Weighted clusters for the spin-1 bilinear-biquadratic model on a four-coordinated tetragonal net, J = (1, 0.2, 0.5), b = −1

Spins 1 sit on an infinite four-coordinated tetragonal net. Its 3D cell has eight sites (A1 to A8), and A4(0,0,−1) is A4 shifted by (0,0,−1) cells. Each cell's 16 bonds form three symmetry classes:
class 1, J₁ = 1: A1–A2, A3–A4(0,0,−1), A5–A8, A6–A7 (making dimers)
class 2, J₂ = 0.2: A1–A3, A1–A5, A2–A4(0,−1,−1), A2–A8(−1,0,0), A3–A6, A4–A7(−1,0,1), A5–A6, A7–A8(0,1,0) (making squares)
class 3, J₃ = 0.5: A1–A2(0,0,−1), A3–A4, A5–A8(0,0,1), A6–A7(0,0,−1) (making dimers)
H = Σ J [Sᵢ·Sⱼ + b (Sᵢ·Sⱼ)²] counts each bond once, with b = −1 and ħ = 1. Bound the ground-state energy per site, e.

Bounds are rounded outwards (lower ones down, upper ones up), and a tiny safety margin can shift even round values. Gaps and percentages come from the printed numbers.

Let c₁, c₂, c₃ be the means of ⟨S·S⟩ over each class and q₁, q₂, q₃ those of ⟨(S·S)²⟩ over each class. Then e = 0.5 c₁ + 0.2 c₂ + 0.25 c₃ − 0.5 q₁ − 0.2 q₂ − 0.25 q₃. One bond has S·S = −2, −1, 1 at total spin 0, 1, 2, with levels −6, −2, 0 in class 1; −1.2, −0.4, 0 in class 2; −3, −1, 0 in class 3. Term by term, e ≥ −(1/2) × 6 − 1.2 − (1/2) × 3 = −5.7000.

Any state bounds e from above. These repeat a unit along the given cell vectors, perhaps with commuting or disjoint gates on top, so that interval arithmetic can evaluate them on the infinite lattice.
optimized unit | repeated by | e ≤
eight unentangled spins | (1,0,0) (0,1,0) (0,0,1) | −2.85 + 10⁻⁶
four 6-site clusters | (1,0,0) (0,1,1) (0,1,−2) | −3.6408
four 6-site clusters joined by four 3-site gates | (1,0,0) (0,1,0) (0,0,3) | −3.6604

For Anderson's cluster bound, spread one cell's total couplings, 4 for c₁, 1.6 for c₂, 2 for c₃, −4 for q₁, −1.6 for q₂ and −2 for q₃, over the matching terms in a cluster, to make an operator W. Averaged over its symmetry copies, ⟨W⟩ = 8e in the ground state, so e ≥ λ/8 for its lowest eigenvalue λ. The weights can be tuned, and other terms added with weights that cancel over equivalent places, since neither changes that average. These are five of 34 clusters tried with tuned weights, each the best trade-off of bound and simplicity in its size range, except IV, picked as a weaker contrast:
I, A1 with its four neighbours and one further site: A1, A2, A2(0,0,−1), A1(0,0,−1), A3, A5
II, A1 with its four neighbours and two further sites: A1, A2, A2(0,0,−1), A1(0,0,−1), A1(0,0,1), A3, A5
III, A1 with its four neighbours and three further sites: A1, A2, A2(0,0,−1), A1(0,0,−1), A3, A5, A8, A4(0,0,−1)
IV, a class-3 bond with its six neighbours: A1, A2(0,0,−1), A2, A1(0,0,−1), A3, A5, A8(−1,0,−1), A4(0,−1,−2)
V, a class-1 bond with its six neighbours and two further sites: A1, A2, A1(0,0,1), A2(0,0,−1), A1(0,0,−1), A2(0,0,1), A3, A5, A8(−1,0,0), A4(0,−1,−1)

The table has certified lower bounds on e, with the number of free weights in brackets. The gap is from a row's best bound to the best trial state's energy, relative to 2.3937, that state's depth below the infinite-temperature energy −19/15.
cluster | sites | bonds by class | equal weights | tuned weights | added pair terms | added four-site terms | gap | seconds
I | 6 | 2+2+1 | −3.8651 | −3.8293 (2) | −3.8289 (4) | none free | 7.0% | 0.2
II | 7 | 2+2+2 | −4.0135 | −3.8166 (4) | −3.8161 (8) | none free | 6.5% | 0.6
III | 8 | 4+2+1 | −4.0102 | −3.8184 (4) | −3.8159 (10) | none free | 6.5% | 2
IV | 8 | 2+4+1 | −3.8286 | none free | none free | none free | 7.0% | 0.2
V | 10 | 3+4+2 | −3.8982 | −3.7738 (2) | −3.7737 (4) | not run | 4.7% | 11
On V, tuned weights close 52% of the gap from −3.8982 and added pair terms 0.042%. The 7 sites of II beat the 8 of IV by 0.0125.

Number the sites of V from 1 to 10. Each row's terms share its weight evenly.
for | terms | equal weight | mean in a ground state of that W | tuned weight
c₁ | 1–2 | 4/3 | −1.511 | 4.1
c₁ | 3–6, 4–5 | 8/3 | −1.917 | −0.1
c₂ | 1–7, 1–8, 2–9, 2–10 | 1.6 | −1.023 | 1.6
c₃ | 1–4, 2–3 | 2 | −0.570 | 2
q₁ | 1–2 | −4/3 | 2.988 | −2.8
q₁ | 3–6, 4–5 | −8/3 | 3.801 | −1.2
q₂ | 1–7, 1–8, 2–9, 2–10 | −1.6 | 2.209 | −1.6
q₃ | 1–4, 2–3 | −2 | 1.813 | −2
Equal weights let q₁ be 2.988 on 1–2 but 3.801 on the equivalent 3–6. Tuning gives these two terms the weights −2.8 and −0.60, and both means become 3.611 in a mixture of the tuned W's lowest states. For total Sᶻ = 0, 1, 2, 3, 4, W's lowest levels are −30.1906, −30.1164, −29.9760, −29.7736, −29.5421, and no other sector goes below the least of them. With these rounded weights, interval Cholesky factorization proves W ≥ −30.1907, so e ≥ −3.7739. The table's −3.7738 comes from a separate certificate, with the weights tuned to seven decimals.

The best lower bound is the table's entry for V with added pair terms, whose certificate isn't printed. So −3.7737 ≤ e ≤ −3.6604, which is 0.8104 to 0.9237 below the unentangled state's −2.85.
uncertified mean | optimum of cluster V | best trial state | difference × coefficient in e
c₁ | −1.8380 | −1.9595 | −0.0608
c₂ | −0.5855 | 0.0000 | 0.1171
c₃ | −0.5564 | −0.2882 | 0.0671
q₁ | 3.6115 | 3.9034 | −0.1460
q₂ | 1.7448 | 1.3333 | 0.0823
q₃ | 1.7749 | 1.5613 | 0.0534
The last column adds up to 0.1131, which differs from cluster V's gap of 0.1133 owing to rounding.

Retuning cluster II, without added terms, at other values of b gives these bounds, beside some of its uncertified means:
b | e ≥ | q₁ | q₂ | q₃
−1.75 | −5.7933 | 3.69 | 1.72 | 1.83
−1.5 | −5.1322 | 3.67 | 1.73 | 1.84
−1.25 | −4.4730 | 3.64 | 1.75 | 1.86
−0.75 | −3.1645 | 3.52 | 1.79 | 1.91
−0.5 | −2.5193 | 3.41 | 1.83 | 1.96
0 | −1.2745 | 2.94 | 1.94 | 2.12
Used as a trial state at another b, the original ground state has energy e + (0.5 q₁ + 0.2 q₂ + 0.25 q₃)(b + 1), which can't be below that row's bound. Since e ≤ −3.6604, b = 0 gives 0.5 q₁ + 0.2 q₂ + 0.25 q₃ ≥ (−1.2745 + 3.6604)/1 ≥ 2.385 and b = −1.75 gives 0.5 q₁ + 0.2 q₂ + 0.25 q₃ ≤ (−5.7933 + 3.6604)/(−0.75) ≤ 2.844.